Ranking 4 shapes of H₆⁵⁺

Shape I: Sites 1–6 are fixed at (0,0,2), (0,1,1), (1,1,0), (1,1,2), (2,1,1) and (2,2,2), in units of 1.4/√2.
Shape II: Sites 1–6 are fixed at (0,0,0), (0,0,2), (0,1,1), (1,0,1), (1,2,1) and (2,1,1), in units of 1.4/√2.
Shape III: Sites 1–6 are fixed at (0,0,1), (0,1,0), (0,1,2), (1,0,0), (1,0,2) and (1,1,3), in units of 1.4/√2.
Shape IV: Sites 1–6 are fixed at (0,0,0), (1,0,1), (1,1,0), (2,0,0), (2,1,1) and (3,2,1), in units of 1.4/√2.
Each site holds a proton. An electron in ℝ³ has H = −½Δ − Σ Zᵢ/rᵢ in atomic units, Zᵢ being the 6 charges and rᵢ its distances to them. How do I, II, III and IV rank by the ground energy E, and by E + U with the nuclear repulsion U?

Bounds are rounded outwards (lower ones down, upper ones up). Differences and the percentage come from the printed bounds.

First, each one's point group, its repulsion, and the upper bound from an atomic orbital exp(−Zᵢrᵢ) on the best site:
I (C₂): U = 8/1.4 + 2/√3.92 + 4/√5.88 + 1/2.8 is in [8.7311, 8.7312]. Site 4 feels the potential 4/1.4 + 1/1.98 ≈ 3.36, and gives E ≤ −3.41.
II (C₂v): U = 8/1.4 + 3/√3.92 + 4/√5.88 is in [8.8790, 8.8791]. Site 3 feels the potential 4/1.4 + 1/1.98 ≈ 3.36, and gives E ≤ −3.41.
III (Cs): U = 8/1.4 + 2/√3.92 + 3/√5.88 + 2/√9.8 is in [8.6004, 8.6005]. Site 1 feels the potential 4/1.4 + 1/2.42 ≈ 3.27, and gives E ≤ −3.34.
IV (C₁): U = 9/1.4 + 1/√3.92 + 3/√5.88 + 1/2.8 + 1/√13.72 is in [8.7979, 8.7980]. Site 3 feels the potential 4/1.4 + 1/2.42 ≈ 3.27, and gives E ≤ −3.34.

By Lieb's monotonicity theorem, E can't fall if none of the 15 distances shrinks. No matching of equal nuclei does that for any two of I, II, III and IV.

Write E = −k²/2. Relative to −½Δ + k²/2, each k/rᵢ has the eigenvalue 1/n on the nth shell of Sturmians (hydrogen orbitals with exponent k) about its site. Raising these to 1/(N+1) past shell N can only strengthen the attraction, and dropping them only weaken it, so finite matrices enclose E (Birman–Schwinger). The table has these enclosures, and how many of the 6 pairs they order.
N | I | II | III | IV | by E | by E+U | time
2 | [−4.38, −2.81] | [−4.42, −2.90] | [−4.37, −2.76] | [−4.49, −2.94] | 0 | 0 | 70 ms
4 | [−4.01, −3.88] | [−4.087, −3.991] | [−3.96, −3.78] | [−4.12, −3.91] | 1 | 0 | 0.1 s
6 | [−3.987, −3.962] | [−4.070, −4.048] | [−3.928, −3.898] | [−4.085, −4.053] | 5 | 5 | 0.3 s
8 | [−3.982, −3.970] | [−4.066, −4.055] | [−3.923, −3.910] | [−4.080, −4.067] | 6 | 6 | 1.9 s

With the best bounds above, the differences in E are II − IV in [0.001, 0.025], I − II in [0.073, 0.096] and III − I in [0.047, 0.072]. So IV < II < I < III. The widest enclosure is 9.0% of the least difference between IV and III, 0.144. Despite a smaller U, IV binds the electron better than II. The single orbitals wrongly put I below IV and II below IV. The differences in E + U are IV − III in [0.027, 0.054], I − IV in [0.018, 0.044] and II − I in [0.051, 0.075]. So III < IV < I < II. IV beats I although its nuclei repel more.